Exactly solvable pieces for the spin-1 Heisenberg model on an eight-coordinated tetragonal net, J = (1, 1)

Spins 1 sit on an infinite eight-coordinated tetragonal net. Its 3D cell has four sites (A1 to A4), and A3(0,1,1) is A3 shifted by (0,1,1) cells. Each cell's 16 bonds form two symmetry classes:
class 1, J₁ = 1: A1–A3, A1–A3(0,1,1), A1–A4(1,0,0), A1–A4(0,0,1), A2–A3, A2–A3(−1,0,0), A2–A4, A2–A4(0,−1,0) (making a connected net)
class 2, J₂ = 1: A1–A2, A1–A2(0,0,1), A1–A2(1,1,0), A1–A2(1,1,1), A3–A4, A3–A4(0,0,1), A3–A4(1,−1,0), A3–A4(1,−1,−1) (making sheets)
H = Σ J Sᵢ·Sⱼ counts each bond once, with ħ = 1. Bound the ground-state energy per site, e.

Decimal bounds are rounded outwards (lower ones down, upper ones up). Gaps and percentages come from the printed numbers.

Let cₖ be the mean of ⟨S·S⟩ over class k. The classes have 2 and 2 bonds per site, so e = 2c₁ + 2c₂. An operator inequality on a small piece, averaged over its symmetry copies, constrains c₁ and c₂ in any state. Minimizing e under such constraints gives a lower bound. A piece's sites are numbered as listed, and a sum of spins shares its letter with its quantum number.

Single bonds allow −2 ≤ c₁, c₂ ≤ 1, so e ≥ −8, with the optimum c = (−2, −2).

Stars.
(a) On the eight-arm star {A1, A2, A3, A2(0,0,1), A4(1,0,0), A4(0,0,1), A2(1,1,0), A3(0,1,1), A2(1,1,1)}, K = S₂+…+S₉ and T = S₁+K give S₁·K = (1/2)T(T+1) − (1/2)K(K+1) − 1, with minimum −9 at (K, T) = (8, 7) (next −8 at (7, 6), then −7 at (6, 5)). Its bonds 1–3, 1–5, 1–6, 1–8 (class 1) and 1–2, 1–4, 1–7, 1–9 (class 2) give 4c₁ + 4c₂ ≥ −9, which the last optimum's −16 violates.
By (a), e = (1/2)(4c₁ + 4c₂) ≥ −9/2, now at c = (−5/4, −1).

Simplices.
(b) On the triangle {A1, A2, A3}, T = S₁+S₂+S₃ gives S₁·S₂ + S₁·S₃ + S₂·S₃ = (1/2)T(T+1) − 3, with minimum −3 at T = 0 (next −2 at 1, then 0 at 2). Its bonds 1–3, 2–3 (class 1) and 1–2 (class 2) give 2c₁ + c₂ ≥ −3, which the last optimum's −7/2 violates.
The new optimum also rests on a piece of an earlier kind.
(c) On the four-arm star {A1, A2, A2(0,0,1), A2(1,1,0), A2(1,1,1)}, K = S₂+S₃+S₄+S₅ and T = S₁+K give S₁·K = (1/2)T(T+1) − (1/2)K(K+1) − 1, with minimum −5 at (K, T) = (4, 3) (next −4 at (3, 2), then −3 at (2, 1)). Its four bonds of class 2 give 4c₂ ≥ −5, which the last optimum's −4 satisfies.
By (c) and (b), e = (1/4)(4c₂) + (2c₁ + c₂) ≥ −5/4 − 3 = −17/4, now at c = (−7/8, −5/4).

Complete multipartite pieces.
(d) On the square {A1, A3, A2, A4(0,0,1)} (opposite corners first), K = S₁+S₂, L = S₃+S₄ and T = K+L give K·L = (1/2)T(T+1) − (1/2)L(L+1) − (1/2)K(K+1), with minimum −6 at (K, L, T) = (2, 2, 0) (next −5 at (2, 2, 1)). Its bonds 1–4, 2–3 (class 1) and 1–3, 2–4 (class 2) give 2c₁ + 2c₂ ≥ −6, which the last optimum's −17/4 satisfies.
They gain nothing, as c = (−7/8, −5/4) still satisfies all 3 inequalities kept for these pieces. The others are 4c₂ ≥ −6, from equal weights on the square {A1, A1(0,0,1), A2(0,0,1), A2(1,1,1)} (opposite corners first); and 4c₁ ≥ −6, from equal weights on the square {A1, A2(1,0,0), A3, A4(1,0,0)} (opposite corners first).

Pieces with weighted inner bonds.
(e) On the four-triangle windmill {A1, A2, A3, A2(0,0,1), A4(0,0,1), A4(1,0,0), A2(1,1,0), A3(0,1,1), A2(1,1,1)}, K = S₂+S₃, L = S₄+S₅, M = S₆+S₇, N = S₈+S₉, P = K+L+M+N and T = S₁+P give 2S₁·P + S₈·S₉ + S₆·S₇ + S₄·S₅ + S₂·S₃ = T(T+1) − P(P+1) + (1/2)N(N+1) + (1/2)M(M+1) + (1/2)L(L+1) + (1/2)K(K+1) − 10, with minimum −14 at (K, L, M, N, P, T) = (1, 1, 1, 1, 4, 3), (1, 1, 1, 2, 5, 4), (1, 1, 2, 2, 6, 5), (1, 2, 2, 2, 7, 6) and (2, 2, 2, 2, 8, 7) (next −13), up to swapping like groups of sites. Its eight class-1 and four class-2 bonds, counted with their weights, give 12c₁ + 8c₂ ≥ −14, which the last optimum's −41/2 violates.
By (c) and (e), e = (1/6)(4c₂) + (1/6)(12c₁ + 8c₂) ≥ −5/6 − 7/3 = −19/6, now at c = (−1/3, −5/4).

Trial states give upper bounds.
Point the spins in a plane, with A1 at 0°, A2 at 150°, A3 at 255°, A4 at 45°, and turn them by 210°, 150° and 60° per cell along the three axes. Then c₁ = cos 105° and c₂ = cos 150°, so e ≤ −2.2496.
Put A2 and A4 down and A1 and A3 up in every cell. Then 4 of 8 and 8 of 8 bonds are antiparallel, so c = (0, −1) and e ≤ −2.
On each antiparallel bond, with i up and j down, now apply exp(−2iθ SˣᵢSʸⱼ), and write s = sin θ, u = cos θ. These gates commute, and a partner of spin S shortens a site's mean spin by u^(2S). Summing 2S over a site's partners gives m = 12. With g = uᵐ⁻¹, a gated bond's ⟨S·S⟩ is multiplied by gᵢgⱼ + s(gᵢ + gⱼ), and any other's by u^(2S) for each partner that its ends don't share:
  c₁ = (1/2)u¹⁶ − (1/2)u²² − su¹¹
  c₂ = −u²² − 2su¹¹
At s = 0.11, c ≈ (−0.0866, −1.0804) and e ≤ −2.3340.

Each row keeps the pieces above it, except in the last column. Gaps run from the exact fractions above to the −2.3340 of the gated state, relative to its magnitude.
pieces added | inequalities kept for these pieces (the strongest for each left side) | e ≥ | gap | e ≥ from these and single bonds
single bonds | 4 | −8.0000 | 243% | −8.0000
stars | 7 | −4.5000 | 93% | −4.5000
simplices | 1 | −4.2500 | 82% | −5.0000
complete multipartite pieces | 3 | −4.2500 | 82% | −6.0000
pieces with weighted inner bonds | 36 | −3.1667 | 36% | −3.2000
The last column also rests on:
  4c₁ + 6c₂ ≥ −9, from weights 1 (1–2, 1–3, 1–4, 1–5, 1–6, 1–7, 1–8, 1–9, 6–7, 8–9) on the 9-site piece {A1, A2, A2(0,0,1), A2(1,1,0), A2(1,1,1), A3, A4(0,0,1), A4(1,0,0), A3(0,1,1)}
  for simplices, e = c₂ + (2c₁ + c₂) ≥ −2 − 3 = −5
  for complete multipartite pieces, e = (2c₁ + 2c₂) ≥ −6
  for pieces with weighted inner bonds, e = (1/5)(4c₁ + 6c₂) + (1/10)(12c₁ + 8c₂) ≥ −9/5 − 7/5 = −16/5
Of the inequalities kept in all rows together, 39 aren't printed above, as no bound in the table needs them.

So −3.1667 ≤ e ≤ −2.3340. The gated state leaves slack 0.6784 in (c) and 4.3176 in (e). Multiplied by 1/6 and 1/6, that is 14% and 86% of the gap of 0.8327. With e ≤ −2.3340, single bonds and the lettered inequalities force −1.166 ≤ c₁ ≤ 0.083; −1.250 ≤ c₂ ≤ −0.001.

Varying J₂ alone also uses:
  8c₁ + 2c₂ ≥ −8, from weights 2 (1–2, 1–3, 1–4, 1–5) and 1 (2–3, 4–5) on the bow tie {A1, A3, A4(0,0,1), A4(1,0,0), A3(0,1,1)}
The bound is then a broken line:
J₂ | optimal c | e ≥
0 to 1/4 | (−5/4, 1) | −5/2 + 2J₂
1/4 to 2/3 | (−9/10, −2/5) | −9/5 − (4/5)J₂
2/3 to 2 | (−1/3, −5/4) | −2/3 − (5/2)J₂